Frustrating spins 1 on a fan of 4 triangles

All 6 sites have spin s = 1. H = Σ J Sᵢ·Sⱼ over 9 bonds:
J = 4 on 1–6, 2–6, 4–6, 5–6
J = 1 on 2–3, 3–4
J = x on 1–2, 3–6, 4–5
As x rises from 0, bound the first point x* at which the ground state's total spin changes.

Bounds are rounded outwards (lower ones down, upper ones up), and the intercepts and slopes of the states' lines are rounded up. Percentages come from the printed bounds.

Write H = A + xB. For x ≤ 0, Lieb–Mattis applies to the sublattices {1,2,4,5} and {3,6}, of spins 4×1 = 4 and 2×1 = 2, so S = 2. Let E be the lowest energy with S = 2, and F that of the other 6 sectors. Certified diagonalization (<0.1 s) gives, at x = 0:
S | multiplets | energy ≥ | slope ⟨B⟩ ≤
0 | 15 | −15.001 | 1.001
1 | 36 | −18.761 | 1.963
2 | 40 | −22.652 | 2.928
3 | 29 | −20.841 | 2.223
4 | 15 | −18.153 | 1.343
5 | 5 | −2.118 | 2.256
The one sector left out has energy ≥ 17.999.

Split B into solvable pieces:
  S₁·S₂ ≥ −1×(1 + 1) = −2; likewise S₄·S₅
  S₃·S₆ ≥ −1×(1 + 1) = −2
So B ≥ −2×2 − 2 = −6. By Weyl, F ≥ −20.841 − 6x while E's state at x = 0 gives E ≤ −22.651 + 2.928x, so x* ≥ 1.81/8.928 ≥ 0.202.

E and F are concave, so they lie above their chords and below their states' lines ⟨A⟩ + x⟨B⟩. The spin holds while one of E's lines is under F's chords, and has changed once one of F's lines is under E's chords. A coarse scan first finds the spin changed at x = 3, so start there.
x = 3: E ≥ −20.138 with line −11.525 − 2.87x, and F ≥ −20.274 (S = 1) with line −9.809 − 3.488x.
  −22.651 + 2.928x minus F's chord is −1.81 at 0 and 6.407 at 3, so x* ≥ 3×1.81/8.217 ≥ 0.66.
  −9.809 − 3.488x minus E's chord is 12.843 at 0 and −0.135 at 3, so x* ≤ 3×12.843/12.978 ≤ 2.97.
x = 2: E ≥ −18.035 with line −17.084 − 0.475x, and F ≥ −17.587 (S = 1) with line −14.536 − 1.524x.
  −22.651 + 2.928x minus F's chord is −1.81 at 0 and 0.792 at 2, so x* ≥ 2×1.81/2.602 ≥ 1.39.
  −9.809 − 3.488x minus E's chord is 1.25 at 2 and −0.135 at 3, so x* ≤ 2 + 1×1.25/1.385 ≤ 2.91.
x = 1.7: E ≥ −18.179 with line −20.527 + 1.382x, and F ≥ −17.642 (S = 3) with line −19.606 + 1.157x.
  [0, 1.7] is safe: at worst, where two of E's lines meet at 2.124/1.546, −18.628 < −18.256.
  [1.7, 2] is safe: at worst, where two of E's lines meet at 3.443/1.857, −17.964 < −17.614.
  −17.084 − 0.475x minus F's chord is −0.447 at 2 and 1.765 at 3, so x* ≥ 2 + 1×0.447/2.212 ≥ 2.20.
x = 2.5: E ≥ −18.82 with line −13.052 − 2.306x, and F ≥ −18.694 (S = 1) with line −11.755 − 2.775x.
  [2, 2.5] is safe: at worst, where two of E's lines meet at 4.032/1.831, −18.129 < −18.035.
  −13.052 − 2.306x minus F's chord is −0.123 at 2.5 and 0.304 at 3, so x* ≥ 2.5 + 0.5×0.123/0.427 ≥ 2.64.
  −9.809 − 3.488x minus E's chord is 0.291 at 2.5 and −0.135 at 3, so x* ≤ 2.5 + 0.5×0.291/0.426 ≤ 2.85.
x = 2.7: E ≥ −19.3128 with line −12.2789 − 2.605x, and F ≥ −19.2826 (S = 1) with line −10.9053 − 3.1026x.
  [2.5, 2.7] is safe: at worst, at 2.7, −19.312 < −19.283.
  −12.2789 − 2.605x minus F's chord is −0.0298 at 2.7 and 0.1801 at 3, so x* ≥ 2.7 + 0.3×0.0298/0.2099 ≥ 2.742.
  −10.9053 − 3.1026x minus E's chord is 0.03048 at 2.7 and −0.0751 at 3, so x* ≤ 2.7 + 0.3×0.03048/0.10558 ≤ 2.787.
x = 2.8: E ≥ −19.5788 with line −11.9864 − 2.7115x, and F ≥ −19.6 (S = 1) with line −10.5175 − 3.2437x.
  −11.9864 − 2.7115x minus F's chord is −0.02485 at 2.7 and 0.0214 at 2.8, so x* ≥ 2.7 + 0.1×0.02485/0.04625 ≥ 2.753.
  −10.5175 − 3.2437x minus E's chord is 0.03731 at 2.7 and −0.02106 at 2.8, so x* ≤ 2.7 + 0.1×0.03731/0.05837 ≤ 2.764.
x = 2.76: E ≥ −19.4711 with line −12.0974 − 2.6715x, and F ≥ −19.4714 (S = 1) with line −10.6698 − 3.1889x.
  −12.0974 − 2.6715x minus F's chord is −0.02785 at 2.7 and 0.00066 at 2.76, so x* ≥ 2.7 + 0.06×0.02785/0.02851 ≥ 2.7586.
  −10.6698 − 3.1889x minus E's chord is 0.03297 at 2.7 and −0.000064 at 2.76, so x* ≤ 2.7 + 0.06×0.03297/0.033034 ≤ 2.7599.

So 2.7586 ≤ x* ≤ 2.7599. The width is 0.047% of the lower end, and Weyl's bound reached 7.3% of that end. To first order in x, S = 3 would cross at (−20.841 + 22.652)/(2.928 − 2.223) ≈ 2.57. Classical spins start to cant near 1.33. Further diagonalization finds a ground state with S = 1 at x = 2.77 and 3; S = 0 at x = 5 and 10.